Magnetization steps of spins 1 on a square trapezohedron

All 10 sites have spin s = 1. H = Σ J Sᵢ·Sⱼ over 16 bonds:
J = 1 on 1–2, 1–8, 1–9, 2–3, 2–10, 3–4, 3–9, 4–5, 4–10, 5–6, 5–9, 6–7, 6–10, 7–8, 7–9, 8–10
Bound the lowest energy E(S) of each total spin. With M the total Sᶻ, which M are provably the ground state's in H − hM?

Bounds on E(S) are rounded outwards (lower ones down, upper ones up), and the largest ε is rounded up. Gaps, steps and percentages come from the printed numbers.

The polarized state has E(10) = 16×1 = 16. A magnon Σ uᵢS⁻ᵢ lowers this by ε if εuᵢ = Σⱼ J sⱼ(uᵢ − uⱼ). Here Σⱼ J sⱼ is 3 on {1…8} and 4 on {9,10}, which leads to ε(ε − 3)²(ε − 5)(ε² − 6ε + 7)²(ε² − 9ε + 16) = 0. The largest ε is the top root of ε² − 9ε + 16, just under 6.5616. With each spin split into 2s spins 1/2, magnons are bosons whose hard cores and SᶻSᶻ repulsion (J > 0) only raise the energy, so E(10 − k) ≥ 16 − 6.5616k, and ε is the saturation field.

For S = 6, split H − (36/7)M into solvable pieces and their symmetry images, whose minima add up to a lower bound. S(A) sums the spins on the sites A, and a ⊗ b → c gives the sizes of two spins and of their sum. M′ is a piece's own M:
  (3/7) S₁·S₂ − (6/7)M′ is least at 1 ⊗ 1 → 1: (3/7)×(−1) − (6/7)×1 = −9/7; likewise S₁·S₈, S₂·S₃, S₃·S₄, S₄·S₅, S₅·S₆, S₆·S₇ and S₇·S₈
  (3/14) S₉·S(1,3) − (3/7)M′ is least at 1 ⊗ 2 → 1: (3/14)×(−3) − (3/7)×1 = −15/14 [8 images]
  (2/7) S(1,3)·S(2,9) − (6/7)M′ is least at 2 ⊗ 2 → 2: (2/7)×(−3) − (6/7)×2 = −18/7 [8 images]
Bonds in several pieces get their full J: 3/7 + 2×2/7 = 1 on 1–2; 2×2/7 + 2×3/14 = 1 on 1–9 (and bonds equivalent by symmetry). The pieces' fields total 5×6/7 + 2×3/7 = 36/7 on 1…8; 4×6/7 + 4×3/7 = 36/7 on 9, 10. The sum is −8×9/7 − 8×15/14 − 8×18/7 = −276/7, so at M = S, E(S) ≥ −276/7 + (36/7)S.

A moment bound minimizes ⟨H⟩ requiring only ⟨O†O⟩ ≥ 0 for spin polynomials O of a given degree (at degree 3, scalars and vectors on connected sites), and that S² acts as S(S+1) in the moments used. From degree 2 it also uses two facts about a sector's lowest state: ⟨[H, Sᵢ·Sⱼ×Sₖ]⟩ = 0, and ⟨[O, [H, O]]⟩ ≥ 0 for O = Σ c Sᵢ·Sⱼ. At S = 6 the sizes are 7 (<0.1 s), 99 (<0.1 s) and 512 (0.4 s) moments. Certified bounds on E(S), with the pieces retuned for each S:
S | multiplets | magnons ≥ | pieces ≥ | degree 1 ≥ | degree 2 ≥ | degree 3 ≥ | trial ≤
9 | 9 | 9.438 | 9.333 | −3.731 | 9.269 | 9.438 | 9.439
8 | 45 | 2.876 | 2.666 | −9.474 | 3.242 | 3.456 | 3.471
7 | 155 | −3.685 | −3.429 | −14.544 | −2.085 | −1.865 | −1.828
6 | 405 | −10.247 | −8.572 | −18.951 | −6.705 | −6.498 | −6.453
5 | 837 | −16.808 | −13.200 | −22.705 | −10.627 | −10.442 | −10.389
4 | 1398 | −23.370 | −16.400 | −25.818 | −13.869 | −13.712 | −13.659
3 | 1890 | −29.932 | −19.334 | −28.298 | −16.447 | −16.322 | −16.275
2 | 2025 | −36.493 | −21.000 | −30.152 | −18.373 | −18.278 | −18.240
1 | 1585 | −43.055 | −21.000 | −31.385 | −19.650 | −19.579 | −19.553
0 | 603 | −49.616 | −21.000 | −32.001 | −20.279 | −20.219 | −20.211

Relative to the spectrum's width, about 16 + 20.211 = 36.211, the worst gaps to the trial energies are 81% for magnons (at S = 0), 8.4% for pieces (at S = 3), 36% for degree 1 (at S = 9), 0.71% for degree 2 (at S = 7) and 0.15% for degree 3 (at S = 4).

M = S is lowest wherever its trial energy − hS is below the lower bound − hS′ of every other spin S′. That proves these steps below saturation:
  M = 0 between h = 0 and −19.579 + 20.211 = 0.632
  M = 1 between h = −19.553 + 20.219 = 0.666 and −18.278 + 19.553 = 1.275
  M = 2 between h = −18.24 + 19.579 = 1.339 and −16.322 + 18.24 = 1.918
  M = 3 between h = −16.275 + 18.278 = 2.003 and −13.712 + 16.275 = 2.563
  M = 4 between h = −13.659 + 16.322 = 2.663 and −10.442 + 13.659 = 3.217
  M = 5 between h = −10.389 + 13.712 = 3.323 and −6.498 + 10.389 = 3.891
  M = 6 between h = −6.453 + 10.442 = 3.989 and −1.865 + 6.453 = 4.588
  M = 7 between h = −1.828 + 6.498 = 4.67 and 3.456 + 1.828 = 5.284
  M = 8 between h = 3.471 + 1.865 = 5.336 and 9.438 − 3.471 = 5.967
  M = 9 between h = 9.439 − 3.456 = 5.983 and 16 − 9.439 = 6.561
The widest of these, at M = 0, spans 9.6% of the saturation field. The graph is bipartite, so Lieb–Mattis gives S = 0 at h = 0 without any numerics.